Counting the levels of a sum of inverse powers

In the continuum in three dimensions, H = −∇² + V(r) (ħ = 1, mass ½), with V(r) = −4/√r + 2/r. For E = −0.64, −0.75 and −0.9, limit the number N(ℓ) of levels below E with angular momentum ℓ, and the total Σ(2ℓ + 1)N(ℓ).

Limits and their constants are rounded outwards to the digits shown (lower ones down, upper ones up), before being turned into whole counts. The tables' limits and the percentages come from the printed numbers.

In t = ln r, N(ℓ) counts the levels of −d²/dt² − q below −λ², where λ = ℓ + ½ and q = r²(E − V). At E = −0.64, q = −2r + 4r^(3/2) − 0.64r², which peaks at r ≈ 19 and vanishes at 0.300 and 32.5. As q ≤ 62.26 ≤ 8.5², only ℓ ≤ 7 can count (Hardy). Each nodal interval needs its own share of ∫q₊^p dt, where q₊ = max(q, 0) (Bargmann for p = 1, otherwise Glaser–Martin–Grosse–Thirring):
∫q₊ dt ≈ 91.267, times 1/2, gives N ≤ 45.64/λ
∫q₊² dt ≈ 3913.5, times 3/16, gives N ≤ 733.8/λ³
∫q₊⁴ dt ≈ 1.0552×10⁷, times 945/8192, gives N ≤ 1217300/λ⁷
Solvable wells in t, with y ∝ r^b, give both limits. Morse's c + A(2y − y²) has ⌈(√A − √(λ² − c))/|b| − ½⌉ levels. Pöschl and Teller's c + Ay/(1 + y)² has ⌈(√(A + b²/4) − 2√(λ² − c))/b − ½⌉ levels. A negative count means none. Interval arithmetic proves:
(a) Aimed at ℓ = 5, y = (r/19)^(5/4) allows q ≥ −6.7 + 68(2y − y²), so N ≥ ⌈6.096 − 4√(λ² + 6.7)/5⌉.
(b) Aimed at ℓ = 0, y = (r/19)^(3/2) allows q ≥ −0.28 + 62(2y − y²), so N ≥ ⌈4.749 − 2√(λ² + 0.28)/3⌉.
(c) Aimed at ℓ = 5, y = (r/17)³ allows q ≤ 17.53 + 192y/(1 + y)², so N ≤ ⌈4.146 − 2√(λ² − 17.53)/3⌉ for λ² > 17.53.
(d) Aimed at ℓ = 0, y = r/19 allows q ≤ 63(2y − y²), so N ≤ ⌈7.438 − λ⌉.
The table has the three integral limits that depend on λ, which are to be rounded down, and the lettered ones, which are to be rounded up. Then come the range that all the limits prove, and the true N from a validated node count.
ℓ | p=1 | p=2 | p=4 | (a) | (b) | (c) | (d) | proved | N
0 | 91.3 | 5880 | 156000000 | 3.98 | 4.26 | none | 6.94 | 5–7 | 5
1 | 30.5 | 218 | 71300 | 3.70 | 3.68 | none | 5.94 | 4–6 | 5
2 | 18.3 | 46.97 | 2000 | 3.21 | 3.04 | none | 4.94 | 4–5 | 4
3 | 13.1 | 17.2 | 190 | 2.61 | 2.38 | none | 3.94 | 3–4 | 3
4 | 10.2 | 8.06 | 32.6 | 1.94 | 1.72 | 3.05 | 2.94 | 2–3 | 3
5 | 8.30 | 4.42 | 7.996 | 1.23 | 1.06 | 1.77 | 1.94 | 2 | 2
6 | 7.03 | 2.68 | 2.49 | 0.49 | 0.40 | 0.84 | 0.94 | 1 | 1
7 | 6.09 | 1.74 | 0.92 | −0.26 | −0.27 | −0.002 | −0.06 | 0 | 0
The total, 123, is bracketed by 5 + 12 + 20 + 21 + 18 + 22 + 13 = 111 and 7 + 18 + 25 + 28 + 27 + 22 + 13 = 140. For ℓ ≤ 7, Bargmann alone allows 721, and all the integrals 504. Numerically, as λ rises from ½, N drops at λ ≈ 1.71, 3.20, 4.59, 5.94 and 7.25. These have Σλ ≈ 22.69 and Σλ³ ≈ 725.1, which are 50% and 99% of their Lieb–Thirring limits, 45.64 and 733.8.

At E = −0.75, q = −2r + 4r^(3/2) − 0.75r², which peaks at r ≈ 13 and vanishes at 0.312 and 22.8. As q ≤ 34.76 ≤ 6.5², only ℓ ≤ 5 can count. The integrals are about 49.972, 1201.4 and 1010900, so N ≤ 24.99/λ, 225.3/λ³ and 116700/λ⁷.
(a) Aimed at ℓ = 0, y = (r/13)^(5/4) allows q ≥ −1.99 + 34(2y − y²), so N ≥ ⌈4.164 − 4√(λ² + 1.99)/5⌉.
(b) Aimed at ℓ = 4, y = (r/12)⁴ allows q ≤ 14.6 + 96y/(1 + y)², so N ≤ ⌈2.000 − √(λ² − 14.6)/2⌉ for λ² > 14.6.
(c) Aimed at ℓ = 0, y = r/13 allows q ≤ 35(2y − y²), so N ≤ ⌈5.417 − λ⌉.
ℓ | p=1 | p=2 | p=4 | (a) | (b) | (c) | proved | N
0 | 49.98 | 1810 | 15000000 | 2.96 | none | 4.92 | 3–5 | 4
1 | 16.7 | 66.8 | 6840 | 2.51 | none | 3.92 | 3–4 | 3
2 | 9.996 | 14.5 | 192 | 1.86 | none | 2.92 | 2–3 | 2
3 | 7.14 | 5.26 | 18.2 | 1.14 | none | 1.92 | 2 | 2
4 | 5.56 | 2.48 | 3.13 | 0.39 | 0.82 | 0.92 | 1 | 1
5 | 4.55 | 1.36 | 0.77 | −0.38 | 0.03 | −0.08 | 0 | 0
The total, 46, is bracketed by 3 + 9 + 10 + 14 + 9 = 45 and 5 + 12 + 15 + 14 + 9 = 55.

At E = −0.9, q = −2r + 4r^(3/2) − 0.9r², which peaks at r ≈ 8.7 and vanishes at 0.330 and 15.0. As q ≤ 17.13 ≤ 4.5², only ℓ ≤ 3 can count. The integrals are about 23.873, 284.88 and 58364, so N ≤ 11.94/λ, 53.42/λ³ and 6733/λ⁷.
(a) Aimed at ℓ = 0, y = (r/8.7)^(5/4) allows q ≥ −1.6 + 18(2y − y²), so N ≥ ⌈2.894 − 4√(λ² + 1.6)/5⌉.
(b) Aimed at ℓ = 2, y = (r/7.7)³ allows q ≤ 3.71 + 60y/(1 + y)², so N ≤ ⌈2.130 − 2√(λ² − 3.71)/3⌉ for λ² > 3.71.
(c) Aimed at ℓ = 0, y = r/8.1 allows q ≤ 18(2y − y²), so N ≤ ⌈3.743 − λ⌉.
ℓ | p=1 | p=2 | p=4 | (a) | (b) | (c) | proved | N
0 | 23.9 | 428 | 862000 | 1.80 | none | 3.25 | 2–4 | 2
1 | 7.96 | 15.9 | 395 | 1.32 | none | 2.25 | 2–3 | 2
2 | 4.78 | 3.42 | 11.1 | 0.65 | 1.07 | 1.25 | 1–2 | 1
3 | 3.42 | 1.25 | 1.05 | −0.09 | 0.19 | 0.25 | 0–1 | 0
The total, 13, is bracketed by 2 + 6 + 5 = 13 and 4 + 9 + 10 + 7 = 30.